The magnetization curve of the spin-(1, ½, ½) Heisenberg diamond chain

Each cell n ∈ ℤ has spins aₙ, bₙ and cₙ of lengths 1, ½ and ½ (ħ = 1), and

H = H₀ − h Sᶻ_total, with H₀ = Σₙ [aₙ·bₙ + aₙ·cₙ + bₙ·aₙ₊₁ + cₙ·aₙ₊₁ − bₙ·cₙ].

Bound M, the ground state's Sᶻ per cell, for h ≥ 0.

Bounds on energies, M and h are rounded outwards (lower ones down, upper ones up). Widths come from the printed bounds.

Let e(h) be the ground-state energy per cell. At h = 0.8, the translates of

K = 0.5 a₁·b₁ + 0.5 a₂·b₂ + 0.5 a₁·c₁ + 0.5 a₂·c₂ + b₁·a₂ + c₁·a₂ − 0.5 b₁·c₁ − 0.5 b₂·c₂ − 0.2 aᶻ₁ − 0.6 aᶻ₂ − 0.6 bᶻ₁ − 0.2 bᶻ₂ − 0.6 cᶻ₁ − 0.2 cᶻ₂

add up to H. The lowest sectors of K begin at −2.912 for total Sᶻ = −1 (30 states), −3.287 for 0 (36), −3.286 for 1 (30) and −2.987 for 2 (17). So e(0.8) ≥ −3.287.

Below, L ≤ e comes in the same way from clusters of up to eight spins, with the best added operator that cancels between translates. These are separate certificates, which are not printed, and L(0.8) = −3.164 improves on the bound from K. A matrix-product state with ⟨H₀⟩ ≤ ε and magnetization m (both rounded safely) gives e ≤ U = ε − hm, rounded up. Reversing all spins shows that M ≥ 0 for h > 0. A ground state at h is a trial state at h′, so (h′ − h)M ≤ U(h) − L(h′), and the best h′ on each side gives the last column. A cluster certificate proves M = 2 for h > 4.001.

h | ε | m | U | L | proved M
0 | −3.0529 | 0 | −3.0529 | −3.123 | within ±0.14
0.4 | −3.0529 | 0 | −3.0529 | −3.125 | 0 to 0.28
0.8 | −2.9261 | 0.2221 | −3.1037 | −3.164 | 0 to 0.47
1.2 | −2.7537 | 0.3945 | −3.2271 | −3.291 | 0.15 to 0.65
1.6 | −2.5038 | 0.5728 | −3.4202 | −3.484 | 0.32 to 0.82
2 | −2.1629 | 0.7619 | −3.6867 | −3.745 | 0.50 to 1.01
2.4 | −1.7191 | 0.9635 | −4.0315 | −4.089 | 0.71 to 1.19
2.8 | −1.1774 | 1.1718 | −4.4584 | −4.507 | 0.92 to 1.40
3.2 | −0.5668 | 1.3754 | −4.968 | −5.015 | 1.15 to 1.57
3.6 | 0.1416 | 1.5835 | −5.559 | −5.596 | 1.36 to 1.73
4 | 1.75001 | 2 | −6.24999 | −6.25001 | 1.63 to 2
4.4 | 1.75 | 2 | −7.05 | −7.05 | 2

The trial states stay at m ≈ 0 from h = 0 to 0.4, but with U − L up to 0.0721 there, M is held only loosely. The trial state at h = 0 has, averaged over n, ⟨aₙ·bₙ⟩ = −0.701, ⟨aₙ·cₙ⟩ = −0.701, ⟨bₙ·aₙ₊₁⟩ = −0.701, ⟨cₙ·aₙ₊₁⟩ = −0.701 and ⟨bₙ·cₙ⟩ = 0.250.

At h = 0.4, the rows 0 and 0.8 give (−3.123 + 3.0529)/0.4 ≤ M ≤ (−3.0529 + 3.164)/0.4. That interval depends on the cluster (a run of sites in the order a₁, b₁, c₁, a₂, …) as follows. The row a₁…c₂ beats the −3.287 of K on the same cluster, because K has only simple weights and no other added operator.

best of up to three clusters of each length, by the sum of both L | L(0) | L(0.8) | M(0.4) | width, as a part of saturation | time
a₁…a₂ | −3.25001 | −3.491 | 0 to 1.10 | 55% | 0.05 s
a₁…b₂ | −3.25001 | −3.411 | 0 to 0.90 | 45% | 0.1 s
a₁…c₂ | −3.25001 | −3.266 | 0 to 0.54 | 27% | 0.2 s
a₁…a₃ | −3.123 | −3.188 | 0 to 0.34 | 17% | 0.5 s
first table (up to 8 spins) | −3.123 | −3.164 | 0 to 0.28 | 14% | 3 s

The rounded table can't prove an exactly flat plateau, but it limits how wide one can be. A state of magnetization M has ⟨H₀⟩ ≥ L + hM for every row of the first table. To be a ground state it must lie at or below every trial energy, which is possible only between the fields listed here for chosen values of M.

M | ⟨H₀⟩ ≥ | lowest h | highest h
0 | −3.123 | 0 | (−2.9261 + 3.123)/0.2221 ≤ 0.89
1 | −1.689 | (−1.689 + 2.1629)/(1 − 0.7619) ≥ 1.99 | (−1.1774 + 1.689)/(1.1718 − 1) ≤ 2.98